Grand potential of free fermions on the quartz net with two types of bond at T = 1

The infinite quartz net has sites A, B and C in each cell (r₁,r₂,r₃). With a bare letter meaning cell 0, the bonds of type 1 are the translates of A–B, A–B(−1,0,0), A–C(−1,0,−1) and A–C(0,−1,−1); those of type 2 are the translates of B–C and B–C(0,−1,0). Spinless fermions hop with the one-particle matrix h, whose elements are −3 on type 1 and −1 on type 2, at zero chemical potential. With Boltzmann's constant 1, bound W = −T ln 2 − Ω, where Ω is the grand potential per site.

Bounds are rounded outwards (lower ones down, upper ones up), and the gaps between them come from the printed numbers.

Over h's eigenvalues ε, Ω = ⟨ε⟩/2 − T⟨ln 2cosh(ε/2T)⟩. So W is the mean of g(x) = ln cosh((1/2)√x) over the spectrum of x = h². As a sum of T ln(1 + x/ν²) over Matsubara frequencies ν, g has derivatives of alternating sign. The absolute entries of h map the site weights (4, 3, 3) to (36, 30, 30), at most 10 times as much, so x ≤ 100.

Summing the squares in a row of hᵏ gives the diagonal of h²ᵏ.
At A, h²: 4×3² = 36; h⁴: 36² + 4×9² + 8×3² = 1692; h⁶: 4×141² + 4×30² + 8×27² + 2×18² + 12×9² + 4×3² = 90612; h⁸: 1692² + 4×675² + 4×252² + 6×198² + 2×162² + 12×81² + 4×57² + 8×54² + 16×27² + 4×9² + 4×3² = 5354172.
At B and C, h²: 2×3² + 2×1² = 20; h⁴: 20² + 6×9² + 4×3² + 2×1² = 924; h⁶: 2×141² + 2×39² + 2×30² + 4×27² + 4×18² + 16×9² + 2×3² + 2×1² = 50132; h⁸: 924² + 2×540² + 2×531² + 2×522² + 2×252² + 4×198² + 2×139² + 4×99² + 12×81² + 2×57² + 4×54² + 10×27² + 6×18² + 8×9² + 2×3² + 2×1² = 3014332.

For k = 0, 1, …, the moments mₖ = ⟨xᵏ⟩ begin 1, 76/3, 1180, 190876/3, 11382836/3, 244106172, 16636391356, 1184699242064. The means of (100 − x)xᵏ begin 224/3, 4060/3, 163124/3, 7704764/3, 405965084/3, 7774225844.

A Gauss, Radau or Lobatto rule replaces the spectrum by a few weighted nodes with the same moments up to order K, fixing none, one or both ends of x's range as nodes. The others are the roots of a polynomial that is orthogonal under the weight which vanishes at those ends. The rule integrates a Hermite interpolant of g, whose remainder has one sign, so rules with a node at 0 give lower bounds and the others upper bounds.
K = 1: Lobatto gives (56/75) g(0) + (19/75) g(100), so W ≥ 1.091.
   Gauss gives g(76/3), so W ≤ 1.830.
K = 2: Radau gives 0.4561 g(0) + 0.5439 g(885/19), so W ≥ 1.479.
   Radau gives 0.9120 g(145/8) + (173/1965) g(100) ≈ 1.3220 + 0.3792, so W ≤ 1.702.
K = 3: Lobatto gives 0.4098 g(0) + 0.56306 g(40.178) + 0.027105 g(100) ≈ 0 + 1.3952 + 0.1167, so W ≥ 1.511.
   Gauss, from the roots of 1211x² − 75897x + 493744, gives 0.6253 g(7.373) + 0.3747 g(55.30) ≈ 0.456 + 1.134, so W ≤ 1.590.
K = 4: Radau, from the roots of 30859x² − 2959289x + 60337376, gives 0.3610 g(0) + 0.46256 g(29.407) + 0.17643 g(66.491) ≈ 0 + 0.9356 + 0.5971, so W ≥ 1.532.
   Radau, from the roots of x² − 53.030x + 232.94, gives 0.5441 g(4.833) + 0.4418 g(48.20) + 0.01410 g(100) ≈ 0.278 + 1.228 + 0.061, so W ≤ 1.567.

Gaps are relative to the last row's midpoint, W ≈ 1.54, and some odd K are skipped.
K | W ≥ | W ≤ | gap/W
5 | 1.536 | 1.550 | 0.91%
6 | 1.5406 | 1.5467 | 0.40%
7 | 1.5415 | 1.5443 | 0.18%
8 | 1.5423 | 1.5437 | 0.091%
10 | 1.54278 | 1.54308 | 0.019%
12 | 1.542887 | 1.542955 | 0.0044%
14 | 1.542909 | 1.542926 | 0.0011%
These rules and 14 exact moments took 0.3 s. The high-temperature series begins with about 3.1667 − 6.1458 + 22.092 − 99.986 ≈ −80.87, with growing terms. Over a range of T, K = 8 gives:
T | W ≥ | W ≤
4 | 0.712580 | 0.712581
2 | 1.153993 | 1.154004
1 | 1.5423 | 1.5437
1/2 | 1.778 | 1.794
1/4 | 1.901 | 1.945

Now reverse the hopping's sign on the B–C(0,−1,0) bonds.
At A, h²: 4×3² = 36; h⁴: 36² + 4×9² + 8×3² = 1692; h⁶: 4×141² + 8×27² + 4×24² + 12×9² + 4×3² = 88668.
At B and C, h²: 2×3² + 2×1² = 20; h⁴: 20² + 6×9² + 4×3² + 2×1² = 924; h⁶: 2×141² + 2×39² + 4×27² + 2×24² + 16×9² + 2×3² + 2×1² = 48188.
The moments become 1, 76/3, 1180, 185044/3, 10397876/3, 205093332, …, first differing at m₃. With the same K for both models, it takes K = 6 to prove that this raises Ω, by W ≤ 1.5361 against the old bound, W ≥ 1.5406.